Proving Temple's hypothesis for ¹Σ⁺ and ³Σ⁺ in LiHe₂⁵⁺ (line with spacings R and 3R/2, R = 1 bohr)

Two electrons move in the continuum around fixed nuclei: He(1), He(2) and Li lie on a line in that order, with spacings R and 3R/2, where R = 1. In atomic units Ĥ = h₁ + h₂ + 1/r₁₂, with h = −∇²/2 − 2/r_He(1) − 2/r_He(2) − 3/r_Li. Energies omit the nuclear repulsion, 4/1 + 6/1.5 + 6/2.5 = 10.4. The point group is C∞v, of whose rotations about the z axis only multiples of 45° are used to sort the states. In each of the sectors ¹Σ⁺ (totally symmetric) and ³Σ⁺, the levels are E₀ ≤ E₁ ≤ …, with each multiplet counted once. How much repulsion must a bound on E₁ keep for Temple's inequality to bound E₀?

Bounds are rounded outwards (lower ones and ρ down, upper ones up). Gaps and widths come from the printed numbers, and the gaps are rounded up.

For a normalized ψ of K symmetrized correlated Gaussians, λ = ⟨Ĥ⟩ is an upper bound and r = (Ĥ − λ)ψ is the residual. If λ < ρ ≤ E₁, then (Ĥ − E₀)(Ĥ − ρ) ≥ 0, which gives Temple's E₀ ≥ λ − ‖r‖²/(ρ − λ). Even with half its kinetic energy, h is certified to stay above −12.9. So with T the electrons' kinetic energy and any s > 0, Ĥ + c ≥ (T + s)/2 for c = 25.8 + s/2. Dividing the product by Ĥ + c discounts the residual's short wavelengths, and gives the weighted bound E₀ ≥ λ − μ(ρ + c)/(ρ − λ) for a certified μ ≥ 2⟨r|(T + s)⁻¹|r⟩. Both norms are rounded up far enough to cover the rounding of λ.

The states of h below −1.11 are counted by the eigenvalues above 1 of its Birman–Schwinger kernel. Expanding that in 1950 Sturmians, with a bound on the rest, shows that eigenvalue number 32 is at most 0.982, so there are only 31: 11×σ + 6×π + 3×δ + φ. Gaussian orbitals |i⟩ approximate those, and 2×π + 3×σ more, marked °, allow for correlation. Bounds on their residuals prove h ≥ Σ eᵢ|i⟩⟨i| − 1.11(1 − P), where P projects on all 38. These are the main ones used below, with their radius about the centre of charge, their mean inverse distance from each kind of centre (which shows where they sit) and their e:

orbital | √⟨r²⟩ | ⟨1/r_He(1)⟩ | ⟨1/r_He(2)⟩ | ⟨1/r_Li⟩ | e
1σ | 1.17 | 0.48 | 0.86 | 2.69 | −6.734
2σ | 1.06 | 1.37 | 1.83 | 0.87 | −5.954
3σ | 1.38 | 1.69 | 1.26 | 0.68 | −4.220
5σ | 2.2 | 0.44 | 0.61 | 0.84 | −2.494
6σ | 2.1 | 0.75 | 0.63 | 0.67 | −2.043
7σ | 2.8 | 0.62 | 0.54 | 0.40 | −1.896
14σ° | 2.4 | 0.92 | 0.73 | 1.99 | −0.243

Without repulsion a configuration has its bare energy, the sum of its e. A state with an electron outside P is only known to lie above −6.734 − 1.11 = −7.844, a ceiling on every bound from these orbitals. Bazley's projection restores part of the repulsion: by Cauchy–Schwarz, 1/r₁₂ is at least the operator that is (Q r₁₂ Q)⁻¹ on a set Q of configurations and 0 elsewhere, so that replacement lowers every level. A bound is set either by an eigenvalue of the matrix inside Q or by something left outside. Q starts from the lowest two configurations. Each later step adds the lowest one outside if that holds the bound down, and otherwise the one that gains most at that step. The first few give a certificate: with their bare energies D on a diagonal and a rounded matrix M ≥ Q r₁₂ Q, completing squares in D + M⁻¹ − x leaves as many negative ones as there are eigenvalues below x. That is done with the exact M⁻¹ and shown rounded, without terms under 0.0005, and rounding M and x can leave it a little below the table's row for the same configurations. The conclusions use each table's last row, and not these short certificates. Each table also shows how far below λ the two bounds on E₀ fall with that ρ, rounded up.

¹Σ⁺ has 14·15/2 (σ⊗σ) + 8·9/2 (π⊗π) + 3·4/2 (δ⊗δ) + 1·2/2 (φ⊗φ) = 148 configurations. With K = 256 (29 s), λ = −12.306347, ‖r‖² = 0.452, s = 5, c = 28.3 and μ = 1.22×10⁻⁵.

added to Q | its bare energy | ρ set by | ρ | ρ − λ | Temple gap | weighted gap
nothing |  | 1σ 2σ | −12.688 | −0.381653 | no bound | no bound
(1σ)² | −6.734 − 6.734 = −13.468 | Q's matrix | −12.355 | −0.048653 | no bound | no bound
1σ 2σ | −6.734 − 5.954 = −12.688 | (2σ)² | −11.908 | 0.398347 | 1.14 | 0.000503
(2σ)² | −5.954 − 5.954 = −11.908 | Q's matrix | −11.796 | 0.510347 | 0.886 | 0.000395
1σ 3σ | −6.734 − 4.220 = −10.954 | Q's matrix | −11.753 | 0.553347 | 0.817 | 0.000365
1σ 14σ° | −6.734 − 0.243 = −6.977 | Q's matrix | −11.744 | 0.562347 | 0.804 | 0.000360
1σ 6σ | −6.734 − 2.043 = −8.777 | Q's matrix | −11.737 | 0.569347 | 0.794 | 0.000355
all 148 |  | Q's matrix | −11.628 | 0.678347 | 0.667 | 0.000300

In this order it takes two configurations to lift ρ above λ. For the first three, with x = −11.797:

rows of M | rows of M⁻¹, to four decimals | diagonal of D + M⁻¹ − x
0.899  −0.350  0.180 | 1.2360  0.2579  −0.1161 | −0.4350
−0.350  1.527  −0.334 | 0.2579  0.7521  0.1744 | −0.1389
0.180  −0.334  1.174 | −0.1161  0.1744  0.9192 | 0.8082

The quadratic form is about 0.808(v₃ − 0.144v₁ + 0.216v₂)² − 0.452(v₁ − 0.626v₂)² + 0.0008v₂². Outside Q nothing is below 1σ 3σ at −10.954, so E₁ ≥ −11.797, against the table's −11.796.

³Σ⁺ has 14·13/2 (σ⊗σ) + 8·7/2 (π⊗π) + 3·2/2 (δ⊗δ) = 122 configurations. With K = 256 (29 s), λ = −12.1093589, ‖r‖² = 0.342, s = 5, c = 28.3 and μ = 5.77×10⁻⁶.

added to Q | its bare energy | ρ set by | ρ | ρ − λ | Temple gap | weighted gap
nothing |  | 1σ 3σ | −10.954 | 1.1553589 | 0.297 | 0.0000867
1σ 2σ | −6.734 − 5.954 = −12.688 | 1σ 3σ | −10.954 | 1.1553589 | 0.297 | 0.0000867
1σ 3σ | −6.734 − 4.220 = −10.954 | Q's matrix | −10.435 | 1.6743589 | 0.205 | 0.0000616
1σ 7σ | −6.734 − 1.896 = −8.630 | Q's matrix | −10.428 | 1.6813589 | 0.204 | 0.0000614
1σ 6σ | −6.734 − 2.043 = −8.777 | Q's matrix | −10.424 | 1.6853589 | 0.203 | 0.0000613
1σ 5σ | −6.734 − 2.494 = −9.228 | Q's matrix | −10.418 | 1.6913589 | 0.203 | 0.0000611
3σ 5σ | −4.220 − 2.494 = −6.714 | Q's matrix | −10.416 | 1.6933589 | 0.202 | 0.0000610
all 122 |  | Q's matrix | −10.389 | 1.7203589 | 0.199 | 0.0000601

Dropping the repulsion already gives ρ > λ. For the first three, with x = −10.429:

rows of M | rows of M⁻¹, to four decimals | diagonal of D + M⁻¹ − x
1.888  −0.392  −0.038 | 0.5526  0.1090  0.0164 | −1.7064
−0.392  2.032  −0.293 | 0.1090  0.5201  0.0485 | −0.0049
−0.038  −0.293  3.225 | 0.0164  0.0485  0.3147 | 2.1137

The quadratic form is about 2.114(v₃ + 0.008v₁ + 0.023v₂)² − 1.707(v₁ − 0.064v₂)² + 0.0009v₂². Outside Q nothing is below 2σ 3σ at −10.174, so E₁ ≥ −10.429, against the table's −10.428.

Below, E₀ is enclosed by λ and the smallest gap. Separate Ritz calculations bound E₁ from above. The width of E₀'s enclosure is given relative to the ionization energy (the ion's ground energy, from a separate trial function, less this level's upper bound: −6.733 + 12.306 = 5.573 for ¹Σ⁺, −6.733 + 12.109 = 5.376 for ³Σ⁺).

sector | leading configurations of E₀ → E₁ (uncertified) | E₀ | width | E₁ | E₁ − E₀
¹Σ⁺ | (1σ)² (56%) → 1σ 2σ (52%) | [−12.306647, −12.306347] | 0.0054% | [−11.628, −11.502] | [0.678, 0.805]
³Σ⁺ | 1σ 2σ (99%) → 1σ 3σ (98%) | [−12.1094190, −12.1093589] | 0.0011% | [−10.389, −10.368] | [1.720, 1.742]

The lowest triplet is ³Σ⁺, as the same methods give ³Π ≥ −9.445, ³Δ ≥ −8.330 and at least −7.844 in every other sector.